Weighted clusters for the spin-1/2 ring-exchange model on a six-coordinated tetragonal net, J = (1, 1), K = 0.05

Spins 1/2 sit on an infinite six-coordinated tetragonal net. Its 3D cell has four sites (A1 to A4), and A3(1,0,0) is A3 shifted by (1,0,0) cells. Each cell's twelve bonds form two symmetry classes:
class 1, J₁ = 1: A1–A3(1,0,0), A1–A3(1,0,−1), A2–A4(0,1,0), A2–A4(0,1,1) (making chains)
class 2, J₂ = 1: A1–A2, A1–A2(0,0,2), A1–A4, A1–A4(0,0,2), A2–A3, A2–A3(0,0,−2), A3–A4, A3–A4(0,0,2) (making one-dimensional strands)
H = Σ J Sᵢ·Sⱼ + K Σ R counts each bond once, with K = 0.05 and ħ = 1. Each cell has a term R on the rings A1–A2–A3–A2(0,0,2), A1–A2(0,0,2)–A1(0,0,2)–A4(0,0,2), A1–A4–A3–A4(0,0,2) and A2–A3(0,0,−2)–A4–A3. It is the cyclic permutation of the four spins plus its inverse. Bound the ground-state energy per site, e.

Bounds are rounded outwards (lower ones down, upper ones up). Gaps and percentages come from the printed numbers.

Let c₁, c₂ be the means of ⟨S·S⟩ over each class and r that of ⟨R⟩ over the rings. Then e = c₁ + 2c₂ + 0.05 r. One bond has S·S = −3/4, 1/4 at total spin 0, 1, with levels −0.75, 0.25. R lies between −2 and 2. Term by term, e ≥ −3 × 0.75 − 0.1 = −2.3500.

Any state bounds e from above. These repeat a unit along the given cell vectors, perhaps with commuting or disjoint gates on top, so that interval arithmetic can evaluate them on the infinite lattice.
optimized unit | repeated by | e ≤
eight unentangled spins | (1,1,0) (1,−1,−1) (0,0,1) | −0.75 + 10⁻⁶
two 12-site clusters | (1,1,0) (1,−1,−1) (0,0,3) | −0.8317
two 12-site clusters joined by six 4-site gates | (1,1,0) (1,−1,−1) (0,0,3) | −0.8703

For Anderson's cluster bound, spread one cell's total couplings, 4 for c₁, 8 for c₂ and 0.2 for r, over the matching terms in a cluster, to make an operator W. Averaged over its symmetry copies, ⟨W⟩ = 4e in the ground state, so e ≥ λ/4 for its lowest eigenvalue λ. The weights can be tuned, and other terms added with weights that cancel over equivalent places, since neither changes that average. These are five of 38 clusters tried with tuned weights, each the best trade-off of bound and simplicity in its size range, except IV, picked as a weaker contrast:
I, A1 with its six neighbours and one further site: A1, A2, A4, A2(0,0,2), A4(0,0,2), A3, A3(1,0,0), A3(1,0,−1)
II, A1 with its six neighbours and three further sites: A1, A2, A4, A2(0,0,2), A4(0,0,2), A3, A3(1,0,0), A3(1,0,−1), A1(−1,0,0), A1(−1,0,1)
III, a class-2 square with eight of its 14 neighbours: A1, A2, A3, A4(0,0,2), A4, A2(0,0,2), A2(0,−1,1), A4(0,1,1), A1(−1,0,0), A3(1,0,0), A1(−1,0,1), A3(1,0,−1)
IV, a class-2 square with eight of its twelve neighbours: A1, A2, A3, A4, A1(0,0,−2), A2(0,0,2), A3(0,0,−2), A4(0,0,2), A1(−1,0,0), A2(0,−1,0), A3(1,0,−1), A4(0,1,1)
V, a class-2 square with ten of its 14 neighbours and one further site: A1, A2, A3, A2(0,0,2), A4(0,1,1), A4(0,1,2), A2(0,0,1), A4, A4(0,0,2), A4(0,1,0), A4(0,1,3), A1(−1,0,0), A3(1,0,0), A1(−1,0,1), A3(1,0,−1)

The table has certified lower bounds on e, with the number of free weights in brackets. The gap is from a row's best bound to the best trial state's energy, relative to 0.8828, that state's depth below the infinite-temperature energy 0.0125.
cluster | sites | bonds by class | equal weights | tuned weights | added pair terms | added four-site terms | gap | seconds
I | 8 | 2+8 | −1.0557 | −0.9977 (1) | −0.9976 (2) | −0.9976 (5) | 14% | 0.3
II | 10 | 4+8 | −0.9886 | none free | −0.9791 (1) | none free | 12% | 0.6
III | 12 | 6+8 | −1.0306 | −0.9879 (2) | −0.9758 (9) | −0.9745 (91) | 12% | 6
IV | 12 | 4+12 | −1.0953 | −1.0703 (1) | −1.0606 (2) | −1.0606 (7) | 22% | 0.5
V | 15 | 10+8 | −1.0330 | −0.9860 (5) | −0.9664 (20) | not run | 11% | 14
On V, tuned weights close 29% of the gap from −1.0330 and added pair terms 12%. The 10 sites of II beat the 12 of IV by 0.0815.

Number the sites of II from 1 to 10. Each row's terms share its weight evenly.
for | terms | weight
c₁ | 1–7, 1–8, 6–9, 6–10 | 4
c₂ | 1–2, 1–3, 1–4, 1–5, 2–6, 3–6, 4–6, 5–6 | 8
r | 1–2–6–4, 1–3–6–5 | 0.2
For total Sᶻ = 1, 2, 3, 4, 5, W's lowest levels are −3.9544, −3.9544, −3.9544, −1.0215, 3.4000, and no other sector goes below the least of them. Interval Cholesky factorization proves W ≥ −3.9544, so e ≥ −0.9886.

That optimum still tells apart operators that the lattice makes equivalent. Added terms equalize the set below.
added terms | mean beforehand | weight
S·S on 1–6 | 0.213 | −1.69
S·S on 2–3, 4–5 | 0.248 | 1.69
The three earlier weights are now 4, 8, 0.2. With this rounding, W ≥ −3.9167, so e ≥ −0.9792, a gain of 0.0094. The table's −0.9791 comes from a separate certificate, with the weights tuned to seven decimals.

The best lower bound is the table's entry for V with added pair terms, whose certificate isn't printed. So −0.9664 ≤ e ≤ −0.8703, which is 0.1203 to 0.2164 below the unentangled state's −0.75. Diagonalizing 16 sites with periods (1,0,0) (0,1,0) (0,0,4) gives an uncertified −0.7144, which the upper bound rules out for the infinite lattice.
uncertified mean | optimum of cluster V | best trial state | difference × coefficient in e
c₁ | −0.3249 | −0.2524 | 0.0725
c₂ | −0.3201 | −0.3106 | 0.0190
r | −0.0223 | 0.0643 | 0.0043
The last column adds up to 0.0958, which differs from cluster V's gap of 0.0961 owing to rounding.

Retuning cluster III, without added terms, at other values of K gives these bounds, beside its uncertified means:
K | e ≥ | c₁ | c₂ | r
−0.55 | −1.5852 | −0.13 | −0.20 | 1.93
−0.35 | −1.2690 | −0.19 | −0.31 | 1.32
−0.15 | −1.0595 | −0.29 | −0.33 | 0.72
0.25 | −1.0777 | −0.18 | −0.24 | −1.67
0.45 | −1.4452 | −0.09 | −0.25 | −1.91
0.85 | −2.2253 | −0.05 | −0.25 | −1.97
Used as a trial state at another K, the original ground state has energy e + (r)(K − 0.05), which can't be below that row's bound. Since e ≤ −0.8703, K = 0.25 gives r ≥ (−1.0777 + 0.8703)/0.2 ≥ −1.037 and K = −0.15 gives r ≤ (−1.0595 + 0.8703)/(−0.2) ≤ 0.946.